Hydrogen in a spherical cavity with a screening cloud: local-energy bounds

In atomic units, H = −½∇² − 1/r + 1 − (4/27)r² acts in the 3D continuum region r < 1.5, with ψ = 0 at r = 1.5. The terms after the first two are the potential of a uniform cloud of charge −1 that fills the ball. Bound E, the lowest level with ℓ = 0, from both sides. Levels are counted within that sector.

Bounds, including intermediate ones, are rounded outwards (lower ones down, upper ones up). Gaps and shortfalls come from the printed numbers.

The terms 1 − (4/27)r² are at least 2/3. Removing the wall at r = 1.5 lowers every level, to the Coulomb level n = 1, so E ≥ −1²/(2·1²) + 2/3 ≥ 0.1666. A share 0.48 of the kinetic energy holds −1/r above its level n = 1, −0.5/0.48. The other 0.52 sees the empty cavity, whose lowest level exceeds 2.193, so E ≥ 0.52·2.193 − 0.5/0.48 + 2/3 ≥ 0.7653. The tangent 1/r ≤ (1/8)/r² + 2 turns the empty cavity's Bessel order 1/2 into 0. That function's first positive zero exceeds 2.404, so E ≥ 2.404²/4.5 − 2 + 2/3 ≥ −0.04907.

Put r = 1.5x and write the radial function as f(x). On 0 < x < 1,
  Hf = [−2x f″ − 4f′ − (6 − 9x + 3x³)f]/(9x).
The boundary condition is f(1) = 0. If f > 0 inside, E lies between the extremes of the local energy e = Hf/f (Barta). For e to stay finite, f needs f′(0) = −(3/2)f(0) (the cusp) and f″(1) = −2f′(1).

Degree 2 allows:
  f = (1 − x)(2 − x) = 2 − 3x + x²,
  f′ = −3 + 2x,
  f″ = 2,
  9x·Hf = 24x − 33x² + 3x³ + 9x⁴ − 3x⁵,
  e = (8 − 3x − 2x² + x³)/(6 − 3x).
Expand both polynomials in x^j(1 − x)^(3 − j):
j | numerator | denominator | ratio
0 | 8 | 6 | 1.3333
1 | 21 | 15 | 1.4000
2 | 16 | 12 | 1.3333
3 | 4 | 3 | 1.3333
The denominators are positive, so f has no other zero and e is a weighted mean of the ratios. Rows 0 and 1 prove 1.3333 ≤ E ≤ 1.4000. Subdivision sharpens that to 1.3333 ≤ E ≤ 1.3634, with e least at x = 0.

Degree 6 does better:
  f = (1 − x)(870 − 435x − 16x² + 54x³ − 54x⁴ + 17x⁵) = 870 − 1305x + 419x² + 70x³ − 108x⁴ + 71x⁵ − 17x⁶,
  f′ = −1305 + 838x + 210x² − 432x³ + 355x⁴ − 102x⁵,
  f″ = 838 + 420x − 1296x² + 1420x³ − 510x⁴,
  9x·Hf = 10632x − 15939x² + 5061x³ + 933x⁴ − 1227x⁵ + 531x⁶ + 171x⁷ − 213x⁸ + 51x⁹,
  e = (3544 − 1769x − 82x² + 229x³ − 180x⁴ − 3x⁵ + 54x⁶ − 17x⁷)/(2610 − 1305x − 48x² + 162x³ − 162x⁴ + 51x⁵).
Expand both polynomials in x^j(1 − x)^(7 − j):
j | numerator | denominator | ratio
0 | 3544 | 2610 | 1.357854
1 | 23039 | 16965 | 1.358031
2 | 63728 | 46932 | 1.357879
3 | 97324 | 71697 | 1.357435
4 | 88576 | 65256 | 1.357362
5 | 47900 | 35292 | 1.357248
6 | 14208 | 10464 | 1.357798
7 | 1776 | 1308 | 1.357798
Rows 5 and 1, rounded outwards, prove 1.357248 ≤ E ≤ 1.358032. Subdivision sharpens that to 1.357464 ≤ E ≤ 1.357913, with e least near x = 0.64.

The next level in the sector is Δ ≈ 6.18 higher. Polynomials fitted to flatten e about a numerical solution's energy, checked exactly, give:
degree | lower | upper | gap/Δ | seconds
4 | 1.326 | 1.363 | 0.0060 | 0.007
6 | 1.35756 | 1.35771 | 2.4e-5 | 0.009
8 | 1.3576325 | 1.3576379 | 8.7e-7 | 0.01

At E ≈ 1.3576 the eigenfunction's series begins 1 − 1.5x + 0.482x² + 0.0807x³ − 0.126x⁴ + 0.0833x⁵, and f/870 begins 1 − 1.5x + 0.482x² + 0.0805x³ − 0.124x⁴ + 0.0816x⁵. The printed f of degree 6 has ⟨r⟩ ≈ 0.6800, against 0.6800 for the eigenfunction (both uncertified). Its bounds are 7.3e-5 Δ apart, while its mean energy agrees with E to 1e-8 Δ. The comparison bounds fall short of the best upper bound by 0.19 Δ (free atom), 0.096 Δ (shared kinetic energy) and 0.23 Δ (inverse-square tangent).

The sector's lowest level of H + gr² is concave in g, with slope ⟨r²⟩. Local-energy bounds put it above 1.41133 at g = 0.1, above 1.30342 at g = −0.1 and below 1.35764 at g = 0. The two chords give 0.5369 ≤ ⟨r²⟩ ≤ 0.5422.